Casimir bounds for Fe₁₃ as a polyhedron of 12 triangles and 5 quadrilaterals

All 13 sites are Fe³⁺ (s = 5/2). H = Σ J Sᵢ·Sⱼ over 28 bonds (model values, cm⁻¹):
J = 20 on the path 1–2–…–13, 1–3, 1–4, 1–7, 2–8, 2–9, 3–5, 3–9, 4–6, 5–11, 5–12, 6–12, 7–13, 8–10, 9–11, 10–13, 11–13
Bound E₀, the lowest of its 1.3×10¹⁰ energies, by splitting H into solvable pieces.

Bounds, including those in the coupled state's steps, are rounded outwards (lower ones down, upper ones up). Gaps, the slack and its shares come from the printed numbers.

If H is a sum of pieces, E₀ is at least the sum of their lowest eigenvalues. S(A) sums the spins on the sites A, so S(A)² = Σ s(s+1) + 2Σ Sᵢ·Sⱼ. Two such spins of sizes a and b, coupled to c (written a ⊗ b → c), have S(A)·S(B) = [c(c+1) − a(a+1) − b(b+1)]/2. Images are under the 8 symmetries generated by (1 8)(3 9)(4 10)(5 11)(6 13) and (2 4)(5 9)(6 8)(10 12).

Minimizing each bond, E₀ ≥ −28×20×(5/2)×(5/2 + 1) = −4900. That would need S₃·S(1,2,4,5,9) = −5×8.75 = −43.75, below its minimum −33.75.

A star is a site with some of its neighbours. A linear program shares the couplings among stars:
  10 S₃·S(1,2,4,5,9) ≥ −10×(5/2)×(25/2 + 1) = −337.5; likewise S₅·S(3,4,6,11,12), S₉·S(2,3,8,10,11) and S₁₁·S(5,9,10,12,13)
  10 S₁·S(2,3,4,7) ≥ −10×(5/2)×(10 + 1) = −275; likewise S₆·S(4,5,7,12), S₈·S(2,7,9,10) and S₁₃·S(7,10,11,12)
  10 S₂·S(1,3,8,9) ≥ −10×(5/2)×(10 + 1) = −275; likewise S₄·S(1,3,5,6), S₁₀·S(8,9,11,13) and S₁₂·S(5,6,11,13)
  10 S₇·S(1,6,8,13) ≥ −10×(5/2)×(10 + 1) = −275
Pairs in several pieces get their full J: 2×10 = 20 on 1–2, 1–3, 1–7, 2–3, 3–5 (and pairs equivalent by symmetry). So E₀ ≥ −4×337.5 − 4×275 − 4×275 − 275 = −3825. No weights do better: ⟨Sᵢ·Sⱼ⟩ = −215/32 on 1–2; −7.1875 on 1–3; −6.875 on 1–7; −225/32 on 2–3; −6.25 on 3–5 (and images) obeys all such inequalities at this energy. But it makes S(1,2,3)² = 26.25 + 2×(−215/32 − 7.1875 − 225/32) = −15.625, below its minimum 0.75.

Adding triangles:
  10 S₇·S(1,6,8,13) ≥ −10×(5/2)×(10 + 1) = −275
  10 S₁·S(2,4,7) ≥ −10×(5/2)×(15/2 + 1) = −212.5; likewise S₆·S(4,7,12), S₈·S(2,7,10) and S₁₃·S(7,10,12)
  5 S(1,2,3)² ≥ 5×(1/2)×(3/2) = 3.75 [8 images]
  5 S(2,3,9)² ≥ 5×(1/2)×(3/2) = 3.75; likewise S(3,4,5)², S(5,11,12)² and S(9,10,11)²
  5 S₃·S(5,9) ≥ −5×(5/2)×(5 + 1) = −75; likewise S₅·S(3,11), S₉·S(3,11) and S₁₁·S(5,9)
Pairs in several pieces get their full J: 2×10 = 20 on 1–2, 1–3, 1–7, 2–3; 10 + 2×5 = 20 on 3–5 (and pairs equivalent by symmetry). Subtract the squares' s(s+1) terms, 180×8.75 = 1575. So E₀ ≥ −275 − 4×212.5 + 8×3.75 + 4×3.75 − 4×75 − 1575 = −2955. Bicliques such as S(1,3)·S(2,4) gain nothing.

S(A)², S(B)² and S(A)·S(B) commute, so mixed pieces are solvable too, bonded or not:
  18 S₁·S(2,3,4,7) + 3 S(2,3,4,7)² is least at 5/2 ⊗ 7 → 9/2: 18×(−20) + 3×56 = −192 [4 images]
  2 S(1,6)·S(3,4,5) + 5 S(3,4,5)² is least at 5 ⊗ 1/2 → 9/2: 2×(−3) + 5×0.75 = −2.25 [4 images]
  −2 S(1,7)·S(3,5,9) + S(1,7)² + 0.75 S(3,5,9)² is least at 0 ⊗ 1/2 → 1/2: −2×0 + 0 + 0.75×0.75 = 0.5625 [4 images]
  4 S₂·S(3,9) + 3.5 S(3,9)² is least at 5/2 ⊗ 2 → 1/2: 4×(−7) + 3.5×6 = −7 [4 images]
  −6 S₂·S₄ ≥ −6×(5/2)×(5/2) = −37.5; likewise S₂·S₁₀, S₄·S₁₂ and S₁₀·S₁₂
  −12 S₂·S₇ ≥ −12×(5/2)×(5/2) = −75; likewise S₄·S₇, S₇·S₁₀ and S₇·S₁₂
  −3 S₃·S₁₁ ≥ −3×(5/2)×(5/2) = −18.75; likewise S₅·S₉
Pairs in several pieces get their full J: 18 + 2 = 20 on 1–2, 1–7; 18 + 2×2 − 2 = 20 on 1–3; 2 − 2 = 0 on 1–5; 10 + 6 + 4 = 20 on 2–3; 6 − 6 = 0 on 2–4; 2×6 − 12 = 0 on 2–7; 10 + 7 + 2×1.5 = 20 on 3–5; 6 − 3×2 = 0 on 3–7; 2×1.5 − 3 = 0 on 3–11 (and pairs equivalent by symmetry). Subtract the squares' s(s+1) terms, 153×8.75 = 1338.75. So E₀ ≥ −4×192 − 4×2.25 + 4×0.5625 − 4×7 − 4×37.5 − 4×75 − 2×18.75 − 1338.75 = −2629.

Any state's mean energy bounds E₀ from above. A collinear state with 2, 4, 5, 7, 9, 10, 12 down frustrates 1–3, 2–9, 4–5, 5–12, 9–10, 11–13 and gives −22×125 + 6×125 = −2000. In a coupled state Sᵢ acts as gᵢS(A) (projection theorem), with g = 1 at first. Joining A to B adds the energy K times the product S(A)·S(B), where K = Σ J gᵢgⱼ over the bonds between them:
  Align S(2,4,7) to 15/2: g = 1/3.
  Align S(3,11) to 5: g = 1/2.
  Align S(5,9) to 5: g = 1/2.
  Align S(6,13) to 5: g = 1/2.
  S₁ with S(2,4,7), 5/2 ⊗ 15/2 → 5: product (30 − 8.75 − 63.75)/2 = −21.25, K = 3×20×(1/3) = 20, energy −425; g scales by (8.75 − 21.25)/30 = −5/12 and 17/12.
  S(3,11) with S(5,9), 5 ⊗ 5 → 2: product (6 − 30 − 30)/2 = −27, K = 4×20×(1/2)×(1/2) = 20, energy −540; g scales by 1/2 and 1/2.
  S(3,5,9,11) with S(6,13), 2 ⊗ 5 → 7: product (56 − 6 − 30)/2 = 10, K = 2×20×(1/4)×(1/2) = 5, energy 50; g scales by (6 + 10)/56 = 2/7 and 5/7.
  S(1,2,4,7) with S₁₀, 5 ⊗ 5/2 → 15/2: product (63.75 − 30 − 8.75)/2 = 12.5, K = 0, energy 0; g scales by (30 + 12.5)/63.75 = 2/3 and 1/3.
  S(1,2,4,7,10) with S₈, 15/2 ⊗ 5/2 → 5: product (30 − 63.75 − 8.75)/2 = −21.25, K = 2×20×(17/54) + 20×(1/3) = 520/27, energy −11050/27; g scales by (63.75 − 21.25)/30 = 17/12 and −5/12.
  S(1,2,4,7,8,10) with S₁₂, 5 ⊗ 5/2 → 15/2: product (63.75 − 30 − 8.75)/2 = 12.5, K = 0, energy 0; g scales by (30 + 12.5)/63.75 = 2/3 and 1/3.
  S(1,2,4,7,8,10,12) with S(3,5,6,9,11,13), 15/2 ⊗ 7 → 1/2: product (0.75 − 63.75 − 56)/2 = −59.5, K > 16.1610, energy < −961.57.
So E₀ ≤ −425 − 540 + 50 − 11050/27 − 961.57 < −2285.8, with S = 1/2.

method | certified E₀ | relative gap to −2414.7
28 bonds | ≥ −4900.0 | 103%
+ 203 stars | ≥ −3825.0 | 58%
+ 12 triangles | ≥ −2955.0 | 22%
+ 17 bicliques | ≥ −2955.0 | 22%
26 pieces as above | ≥ −2629.0 | 8.9%
best mixed pieces found on pairs, ≤ 6 connected sites, stars or bicliques (0.2 s) | ≥ −2546.9 | 5.5%
SDP, ⟨O†O⟩ ≥ 0 for O linear in the spins (16 moments, <0.1 s) | ≥ −3003.5 | 24%
SDP, O quadratic (461 moments, 0.4 s) | ≥ −2442.1 | 1.1%
collinear | ≤ −2000.0 | 17%
coupled | ≤ −2285.8 | 5.3%
matrix-product state (80 multiplets kept, S = 1/2, 5 s) | ≤ −2414.7 | 0

Uncertified ⟨Sᵢ·Sⱼ⟩, averaged over images, in the matrix-product state (coupled state in brackets): −6.63 (−6.89) on 1–2, −0.58 (1.20) on 1–3, −6.42 (−6.60) on 1–7, −1.86 (−1.32) on 2–3, −6.22 (−6.75) on 3–5. The last split's slack, −2414.7 + 2629 = 214.3, divides among its pieces by how far their means in that state (from unrounded correlations) exceed their minima:
piece | mean | minimum | share with images
2 S(1,6)·S(3,4,5) + 5 S(3,4,5)² | 16 | −2.25 | 34%
−2 S(1,7)·S(3,5,9) + S(1,7)² + 0.75 S(3,5,9)² | 11.7 | 0.5625 | 21%
4 S₂·S(3,9) + 3.5 S(3,9)² | 2.8 | −7 | 18%
18 S₁·S(2,3,4,7) + 3 S(2,3,4,7)² | −182.5 | −192 | 18%
−12 S₂·S₇ | −72.4 | −75 | 5%
−6 S₂·S₄ | −35.7 | −37.5 | 3%
−3 S₃·S₁₁ | −18.0 | −18.75 | 1%